A moment hierarchy for spins 3/2 on a cage of 20 corner-sharing triangles

All 30 sites have spin s = 3/2. H = Σ J Sᵢ·Sⱼ over 60 bonds:
J = 1 on the path 1–2–…–30, 1–3, 1–15, 1–16, 2–17, 2–18, 3–5, 4–18, 4–19, 5–7, 6–13, 6–14, 7–9, 8–20, 8–21, 9–11, 10–21, 10–22, 11–23, 12–23, 12–25, 13–25, 14–30, 15–30, 16–29, 17–29, 19–27, 20–27, 22–24, 24–26, 26–28, 28–30
It has 1.2×10¹⁸ states and 8 site symmetries. Enclose its ground-state energy E₀.

Bounds are rounded outwards (lower ones down, upper ones up). Gaps and percentages come from the printed bounds.

Luttinger–Tisza. The matrix J has det(x − J) = (x + 2)¹¹(x − 4)(x² + x − 1)(x² − x − 1)²(x² − 3x + 1)²(x² − 5x + 5)(x³ − 3x² − x + 4)(x³ − 3x² − x + 2). Its lowest eigenvalue is −2 (11-fold), so J + μ ⪰ 0 for μ = 2. Then H + ½Σ μSᵢ² is a sum of squares, and E₀ ≥ −½Σ μ s(s+1) = −½(30×2×3.75) ≥ −112.500. With s² instead, unentangled states have ⟨H⟩ ≥ −67.500.

Or split H into solvable pieces and their symmetry images, and add up the minima. S(A) sums the spins on the sites A:
  0.5 S(1,2,3)² ≥ 0.5×(1/2)×(3/2) = 0.375 [8 images]
  0.5 S(3,4,5)² ≥ 0.5×(1/2)×(3/2) = 0.375 [8 images]
  0.5 S(5,6,7)² ≥ 0.5×(1/2)×(3/2) = 0.375; likewise S(6,13,14)², S(19,20,27)² and S(26,27,28)²
Subtract the squares' s(s+1) terms, 30×3.75 = 112.5. So E₀ ≥ 8×0.375 + 8×0.375 + 4×0.375 − 112.5 = −105. Luttinger–Tisza's optimum would make 0.5 S(1,2,3)² ≈ 0.00, below its minimum.

Matrix-product states of spin 0 keeping 10, 30, 100 and 300 multiplets (110 s) certify E₀ ≤ −81.141, −84.154, −85.758 and −86.156. From below, minimize ⟨H⟩ over moments that obey ⟨O†O⟩ ≥ 0 for O in a growing span of operators, and two commutator conditions that any ground state meets. Quadratics are Sᵢ·Sⱼ, Sᵢ×Sⱼ and the symmetric traceless tensors SᵢᵃSⱼᵇ (also with i = j). Gaps are relative to the best trial energy, −86.156:
  the identity and the 30 spins, which is Luttinger–Tisza with the best μ (72 moments, <0.1 s): E₀ ≥ −112.500, gap 31%
  + quadratics on the 60 bonds (1035 moments, 1 s): E₀ ≥ −94.605, gap 9.8%
  + ⟨[H, Sᵢ·Sⱼ×Sₖ]⟩ = 0 on connected sites, where it needs no new moments (1035 moments, 1 s): no gain at this precision
  + ⟨[O†, [H, O]]⟩ ≥ 0 on bonds (1035 moments, 3 s): E₀ ≥ −93.791, gap 8.9%
So −3.1264 ≤ E₀/30 ≤ −2.8718. Entanglement gains at least −67.5 + 86.156 = 18.656, and the enclosure's width, 7.635, is 41% of that.

The quadratics gain 17.895 in reaching −94.605. That bound falls to −95.543 (5% of the gain lost) without Sᵢ·Sⱼ, falls to −111.193 (93% of the gain lost) without Sᵢ×Sⱼ and barely changes without the tensors.

Uncertified mean ⟨Sᵢ·Sⱼ⟩ in the last relaxation (trial state in brackets), for 76 of the 435 pairs:
  distance 1: −1.61 (−1.65) on 8 pairs like 1–2, −1.48 (−1.31) on 8 pairs like 1–3, −1.63 (−1.35) on 8 pairs like 2–3, −1.64 (−1.69) on 8 pairs like 3–4, −1.47 (−1.42) on 8 pairs like 3–5, −1.56 (−1.21) on 8 pairs like 4–5, −1.56 (−1.40) on 8 pairs like 5–6
  distance 2: 0.26 (0.48) on 8 pairs like 1–4
  distance 3: −0.77 (−0.43) on 4 pairs like 1–6
  distance 4: 0.06 (0.01) on 8 pairs like 1–8
The pieces' gap of 22% arises as the trial state's unrounded correlations give 0.5 S(1,2,3)² ≈ 1.32 against 0.375, 0.5 S(3,4,5)² ≈ 1.31 against 0.375 and 0.5 S(5,6,7)² ≈ 1.33 against 0.375.

With ⟨H⟩ at most the trial energy, quadratics and commutators certify that in any ground state ⟨Sᵢ·Sⱼ⟩, averaged over the 8 pairs like 4–5, is in [−2.97, 1.33], which leaves its sign open. Likewise S(S+1) ≤ 118.6, so the total spin is at most 10.